A parabolic quantum dot with Dresselhaus coupling in a magnetic field

An electron in the continuum plane has H = ½π² + ½r² + 0.75(σ_xπ_x − σ_yπ_y), with π = p + 0.75(−y, x) for a field B = 1.5, Pauli matrices σ and ħ = m = e = 1. Enclose E, the lowest level with J = L_z − σ_z/2 = 3/2.

Bounds, including intermediate ones, are rounded outwards (lower ones down, upper ones up). Relative gaps and percentages come from the printed numbers.

The Fock–Darwin frequencies are Ω = √(1 + 0.5625) = 1.25 and Ω ± B/2 = 2 and 0.5. With n₊ and n₋ circular quanta, L_z = n₊ − n₋ and the energy is 1.25 + 2n₊ + ½n₋. The coupling raises n₊ while turning ↓ to ↑, with the squared element (0.75·2)²(n₊ + 1)/1.25 = 1.8(n₊ + 1), and raises n₋ while turning ↑ to ↓, with 0.1125(n₋ + 1). The sector is a chain with energies aᵢ and bonds bᵢ from i to i + 1:
i | n₊, n₋, spin | aᵢ | bᵢ²
0 | 1, 0, ↓ | 3.25 | 3.6
1 | 2, 0, ↑ | 5.25 | 0.1125
2 | 2, 1, ↓ | 5.75 | 5.4
3 | 3, 1, ↑ | 7.75 | 0.225
4 | 3, 2, ↓ | 8.25 | 7.2
5 | 4, 2, ↑ | 10.25 | 0.3375
6 | 4, 3, ↓ | 10.75 | 9
7 | 5, 3, ↑ | 12.75 | 0.45

Read as a gauge field, the coupling costs 0.5625, and the diamagnetic inequality gives H ≥ 1 − 0.5625 = 0.4375. Completing a square on each mode instead leaves 1.25 − 0.9 for ↓ and 1.25 − 0.225 for ↑, so H ≥ 0.35.

Cutting the chain gives upper bounds. For lower bounds, Cauchy–Schwarz trades each bond b of the tail for shifts −w and −b²/w of its two sites. If the tail then stays above ε, there are at most as many levels below ε as negative pivots dᵢ = aᵢ − ε − bᵢ²/dᵢ₊₁.

Keep 3 sites, with w alternating between 0.97 and 0.045 from b₂ on. Site 3 becomes 7.75 − 0.045 − 5.4/0.97 ≥ 2.1379, and site 4 becomes 8.25 − 0.97 − 0.225/0.045 ≥ 2.2800. Every two sites these rise by 0.64 and 0. At ε = 2.0939:
  d₂ = 3.6561 − 0.97 ≈ 2.686
  d₁ = 3.1561 − 0.1125/2.686 ≈ 3.11422
  d₀ = 1.1561 − 3.6/3.11422 ≈ 0.00011
With no negative pivots, E ≥ 2.0939. The plain cut at ε = 2.0970 has
  d₂ = 3.653
  d₁ = 3.153 − 0.1125/3.653 ≈ 3.122203
  d₀ = 1.153 − 3.6/3.122203 ≈ −0.000032
With one negative pivot, E ≤ 2.0970.

Keep 6 sites, with w alternating between 0.045 and 0.85 from b₅ on. Site 6 becomes 10.75 − 0.85 − 0.3375/0.045 ≥ 2.400000000, and site 7 becomes 12.75 − 0.045 − 9/0.85 ≥ 2.116764705. Every two sites these rise by 0 and 0.38. At ε = 2.094014451:
  d₅ = 8.155985549 − 0.045 ≈ 8.11098555
  d₄ = 6.155985549 − 7.2/8.11098555 ≈ 5.268300575
  d₃ = 5.655985549 − 0.225/5.268300575 ≈ 5.6132772796
  d₂ = 3.655985549 − 5.4/5.6132772796 ≈ 2.6939806932
  d₁ = 3.155985549 − 0.1125/2.6939806932 ≈ 3.114225784246
  d₀ = 1.155985549 − 3.6/3.114225784246 ≈ 0.00000000093
With no negative pivots, E ≥ 2.094014451. The plain cut at ε = 2.094014481 has
  d₅ = 8.155985519
  d₄ = 6.155985519 − 7.2/8.1559855 ≈ 5.2731983
  d₃ = 5.655985519 − 0.225/5.2731983 ≈ 5.61331692
  d₂ = 3.655985519 − 5.4/5.61331692 ≈ 2.69398746
  d₁ = 3.155985519 − 0.1125/2.69398746 ≈ 3.114225859
  d₀ = 1.155985519 − 3.6/3.114225859 ≈ −0.0000000013
With one negative pivot, E ≤ 2.094014481.

In exact arithmetic, with gaps relative to the oscillator energy 1.25:
sites | first w | lower | upper | relative gap | seconds
1 | 1.2 | 2.0 | 3.3 | 1.0 | 0.03
2 | 0.045 | 2.093 | 2.106 | 0.010 | 0.04
3 | 0.97 | 2.0939 | 2.0970 | 0.0025 | 0.04
4 | 0.045 | 2.094012 | 2.094045 | 2.6e-5 | 0.04
5 | 0.89 | 2.0940144 | 2.0940189 | 3.6e-6 | 0.04
6 | 0.045 | 2.094014451 | 2.094014481 | 2.4e-8 | 0.04

The eigenstate's weights on sites 0 to 5 are about 0.7257, 0.2693, 0.0042, 7.2e-4, 5.8e-6 and 6.3e-7 (uncertified). They give ⟨σ_z⟩ ≈ −0.460. Second-order perturbation theory from site 0 gives 3.25 − 3.6/2 ≈ 1.450, which is below the best lower bound by 52% of 1.25.

The lowest level at six values of J:
J | without the coupling | lower | upper
3/2 | 3.25 | 2.09401 | 2.09402
1/2 | 1.25 | 0.56746 | 0.56747
−1/2 | 1.25 | 0.83950 | 0.83951
−3/2 | 1.75 | 1.21374 | 1.21375
−5/2 | 2.25 | 1.61516 | 1.61517
−7/2 | 2.75 | 2.03112 | 2.03113
Of these, J = 1/2 is the lowest.